A copper complex with 7 nuclei, in a field

An electron spin 1/2 has H = 500 Sᶻ + Σ A S·I (model values, MHz) with 2 × ³⁵Cl (I = 3/2, A = 8), 4 × ¹⁴N (I = 1, A = −3) and 1 × ⁶³Cu (I = 3/2, A = −60). Bound the lowest energy E at M = Sᶻ + Σ Iᶻ = −6, 0 and 5.

Bounds are rounded outwards (lower ones down, upper ones up), and the pieces' minima and the coefficients in Hψ/ψ are rounded down. Gains and percentages come from the printed bounds.

A star of bonds has no sign problem, so by Perron–Frobenius each group's total spin K is maximal in the lowest state, K = (3, 4, 3/2). Give each a piece A S·K + βSᶻ − μm, with m = Sᶻ + Kᶻ. These sum to H − μM if Σβ = 500 + 2μ, and then E ≥ μM + the sum of their minima. Their lower Breit–Rabi levels are −A/4 − μm − ½√(A²(K+½)² + 2Aβm + β²), or AK/2 ± β/2 − μm in the stretched states m = ±(K+½). With μ = 0, β = (500, 0, 0) gives E ≥ −262.185 − 6.000 − 45.000 = −313.185 at every M.

Barta's bound is E ≥ min Hψ/ψ for any ψ > 0, with the off-diagonal elements made negative. View a group as 2K qubits with n up, and take ψ = Π zⁿ. To the diagonal energy, flip-flops add −Σ|A|z(2K − n)/2 with the electron up, and −Σ|A|n/(2z) with it down.

M = −6. The basis state Sᶻ = −1/2, Kᶻ = (0, −4, −3/2) gives E ≤ −(500 + 3×4 + 60×3/2)/2 = −301. With μ = −4 the minima are:
  A = 8, β = 519.3, at m = −1/2: −2 − 2 − ½√(28² − 4154.4 + 519.3²) ≥ −262.023
  A = −3, β = −12.7, at m = −9/2 (stretched): −6 + 6.35 − 18 ≥ −17.650
  A = −60, β = −14.6, at m = −1: 15 − 4 − ½√(120² − 1752 + 14.6²) ≥ −45.704
So E ≥ −262.023 − 17.650 − 45.704 + 24 = −301.377. With z = (20.88, 0.2636, 0.8774), Hψ/ψ is at least:
  electron up, Σn = 2: −294.25 + 87.52n₁ − 1.105n₂ − 3.678n₃, least at (0, 0, 2): −301.606
  electron down, Σn = 3: −289 − 4.192n₁ − 4.191n₂ − 4.192n₃, least at (3, 0, 0): −301.576
So E ≥ −301.606 by Barta. Diagonalizing 16 states certifies [−301.37220, −301.37219], with ⟨Kᶻ⟩ ≈ (−0.003, −4.00, −1.50).

M = 0. The basis state Sᶻ = −1/2, Kᶻ = (3, −1, −3/2) gives E ≤ −(500 + 8×3 + 3×1 + 60×3/2)/2 = −308.5. With μ = 1.455 the minima are:
  A = 8, β = 295.11, at m = 5/2: −2 − 3.6375 − ½√(28² + 11804.4 + 295.11²) ≥ −163.497
  A = −3, β = 201.76, at m = −3/2: 0.75 + 2.1825 − ½√(13.5² + 1815.84 + 201.76²) ≥ −100.394
  A = −60, β = 6.04, at m = −1: 15 + 1.455 − ½√(120² + 724.8 + 6.04²) ≥ −45.111
So E ≥ −163.497 − 100.394 − 45.111 = −309.002. With z = (17.6, 17.6, 1.05), Hψ/ψ is at least:
  electron up, Σn = 8: −439.1 + 74.4n₁ + 24.9n₂ + 1.5n₃, least at (0, 5, 3): −310.1
  electron down, Σn = 9: −289 − 4.228n₁ + 1.414n₂ + 1.428n₃, least at (6, 3, 0): −310.126
So E ≥ −310.126 by Barta. Diagonalizing 54 states certifies [−308.76018, −308.76017], with ⟨Kᶻ⟩ ≈ (3.00, −1.00, −1.50).

M = 5. The basis state Sᶻ = −1/2, Kᶻ = (3, 4, −3/2) gives E ≤ −(500 + 8×3 − 3×4 + 60×3/2)/2 = −301. With μ = 1.6 the minima are:
  A = 8, β = 336, at m = 5/2: −2 − 4 − ½√(28² + 13440 + 336²) ≥ −184.270
  A = −3, β = 160.2, at m = 7/2: 0.75 − 5.6 − ½√(13.5² − 3364.2 + 160.2²) ≥ −79.821
  A = −60, β = 7, at m = −2 (stretched): −45 − 3.5 + 3.2 ≥ −45.300
So E ≥ −184.270 − 79.821 − 45.300 + 8 = −301.391. With z = (31, 86, 1.1), Hψ/ψ is at least:
  electron up, Σn = 13: −1586 + 128n₁ + 127.5n₂ + 3n₃, least at (2, 8, 3): −301
  electron down, Σn = 14: −289 − 4.13n₁ + 1.482n₂ + 2.727n₃, least at (6, 8, 0): −301.924
So E ≥ −301.924 by Barta. Diagonalizing 24 states certifies [−301.220590, −301.220589], with ⟨Kᶻ⟩ ≈ (3.00, 4.00, −1.50).

Each bound's distance from the upper end of E's enclosure, relative to that end's gain below the basis state. The last two bounds optimize a log ψ that is quadratic in the n's:
M | gain | pieces | Barta | quadratic, lower | quadratic, upper
−6 | 0.37219 | 1.3% | 63% | −301.37220 (<0.01%) | −301.37219 (<0.01%)
0 | 0.26017 | 93% | 525% | −308.862 (39%) | −308.76012 (0.019%)
5 | 0.220589 | 77% | 319% | −301.220592 (<0.01%) | −301.220588 (<0.01%)